Hydrogen in a spherical cavity with a metal wall: local-energy bounds

In atomic units, H = −½∇² − 1/r + 1 − 0.5/(1 − r²) acts in the 3D continuum region r < 1, with ψ = 0 at r = 1. The last two terms are the potentials of the charge that the nucleus and the electron induce on the grounded wall. Bound E, the second level with ℓ = 1, from both sides. Levels are counted within that sector.

Bounds are rounded outwards (lower ones down, upper ones up). Gaps come from the printed numbers.

Put r = x and write the radial function as r f(x). On 0 < x < 1,
  Hf = [−(x − x³)f″ − (4 − 4x²)f′ − (2 − x − 2x² + 2x³)f]/(2x − 2x³).
The boundary condition is f(1) = 0. Any such f with one simple node and a bounded local energy e = Hf/f is the second eigenfunction of H − e, with eigenvalue 0, so E lies between the extremes of e. The node is put at x = 15/26. For e to stay finite, f needs f′(0) = −½f(0) (the cusp), f″(1) = −(7/2)f′(1) and f″(15/26) = −(104/15)f′(15/26).

The simplest choice is f = 4577850 − 2288925x − 40144131x² + 80060707x³ − 54870699x⁴ + 12665198x⁵ = (1 − x)(15 − 26x)(305190 + 681591x − 1342256x² + 487123x³). Then e = (27373134 + 11320141x − 18608861x² − 2684512x³ + 974246x⁴)/(610380 + 1973562x − 1321330x² − 1710266x³ + 974246x⁴), which is least near x = 0.57 and greatest at x = 0, so 25.0 ≤ E ≤ 44.9.

Degree 6 allows:
  f = (1 − x)(15 − 26x)(3330 + 7437x − 8867x² − 6116x³ + 5668x⁴) = 49950 − 24975x − 351342x² + 465169x³ + 105234x⁴ − 391404x⁵ + 147368x⁶,
  f′ = −24975 − 702684x + 1395507x² + 420936x³ − 1957020x⁴ + 884208x⁵,
  f″ = −702684 + 2791014x + 1262808x² − 7828080x³ + 4421040x⁴,
  (2x − 2x³)·Hf = 3613320x − 7695333x² − 7891502x³ + 23631169x⁴ − 2490256x⁵ − 17062170x⁶ + 7111964x⁷ + 1077544x⁸ − 294736x⁹,
  e = (240888 + 386293x − 159906x² − 329474x³ − 12232x⁴ + 11336x⁵)/(6660 + 21534x − 2860x² − 29966x³ − 896x⁴ + 11336x⁵).
Expand both polynomials in x^j(1 − x)^(5 − j):
j | numerator | denominator | ratio
0 | 240888 | 6660 | 36.2
1 | 1590733 | 54834 | 29.0
2 | 3794146 | 149876 | 25.3
3 | 3917446 | 157258 | 24.9
4 | 1598714 | 50028 | 32.0
5 | 136905 | 5808 | 23.6
The denominators are positive, so f has no other zero and e is a weighted mean of the ratios. Rows 5 and 0, rounded outwards, prove 23.5 ≤ E ≤ 36.2.

Degree 9 does better:
  f = (1 − x)(15 − 26x)(3060 + 6834x − 2819x² − 12340x³ − 7662x⁴ + 29688x⁵ − 19222x⁶ + 3913x⁷) = 45900 − 22950x − 242919x² + 108163x³ + 317716x⁴ + 438622x⁵ − 1704750x⁶ + 1618685x⁷ − 660205x⁸ + 101738x⁹,
  f′ = −22950 − 485838x + 324489x² + 1270864x³ + 2193110x⁴ − 10228500x⁵ + 11330795x⁶ − 5281640x⁷ + 915642x⁸,
  f″ = −485838 + 648978x + 3812592x² + 8772440x³ − 51142500x⁴ + 67984770x⁵ − 36971480x⁶ + 7325136x⁷,
  (2x − 2x³)·Hf = 2520990x − 1484046x² − 11922183x³ − 16565153x⁴ + 101095184x⁵ − 91495842x⁶ − 38658768x⁷ + 100972597x⁸ − 52314851x⁹ + 6531662x¹⁰ + 1523886x¹¹ − 203476x¹²,
  e = (168066 + 528510x + 427597x² − 1577345x³ − 142925x⁴ + 1153333x⁵ − 367141x⁶ − 38444x⁷ + 7826x⁸)/(6120 + 19788x + 8030x² − 30318x³ − 40004x⁴ + 44052x⁵ + 20932x⁶ − 30618x⁷ + 7826x⁸).
Expand both polynomials in x^j(1 − x)^(8 − j):
j | numerator | denominator | ratio
0 | 168066 | 6120 | 27.462
1 | 1873038 | 68748 | 27.245
2 | 8833015 | 317906 | 27.785
3 | 21498643 | 776130 | 27.700
4 | 28646775 | 1049836 | 27.287
5 | 21269669 | 776756 | 27.383
6 | 8680371 | 317242 | 27.362
7 | 1838528 | 67452 | 27.257
8 | 159477 | 5808 | 27.458
Rows 1 and 2, rounded outwards, prove 27.244 ≤ E ≤ 27.785. Subdivision sharpens that to 27.342 ≤ E ≤ 27.562, with e least near x = 0.84.

The next level in the sector is Δ ≈ 29.2 higher. Polynomials that share a numerical solution's node, near x = 0.5777, are fitted to flatten e about its energy. Checked exactly, they give:
degree | lower | upper | gap/Δ | seconds
7 | 26.8 | 28.2 | 0.048 | 0.01
9 | 27.422 | 27.477 | 0.0019 | 0.02
11 | 27.4509 | 27.4524 | 5.1e-5 | 0.02
13 | 27.451651 | 27.451678 | 9.2e-7 | 0.04

At E ≈ 27.45 the eigenfunction's series begins 1 − 0.5x − 5.29x² + 2.09x³ + 10.0x⁴ − 3.30x⁵, and f/45900 begins 1 − 0.5x − 5.29x² + 2.36x³ + 6.92x⁴ + 9.56x⁵. The printed f of degree 9 has ⟨r⟩ ≈ 0.5382, against 0.5378 for the eigenfunction (both uncertified). Its bounds are 0.0075 Δ apart, while its mean energy is only 3.2e-6 Δ below E (from unrounded values). With the node held at 15/26, the fit of degree 13 gives only 27.32 ≤ E ≤ 27.55, a gap of 0.0079 Δ.

Local-energy bounds on the lowest level at four values of ℓ:
ℓ | lower | upper
0 | 2.629 | 2.630
1 | 8.318 | 8.319
2 | 14.932 | 14.933
3 | 22.746 | 22.747
So E lies above the lowest levels of ℓ = 0, 1, 2 and 3.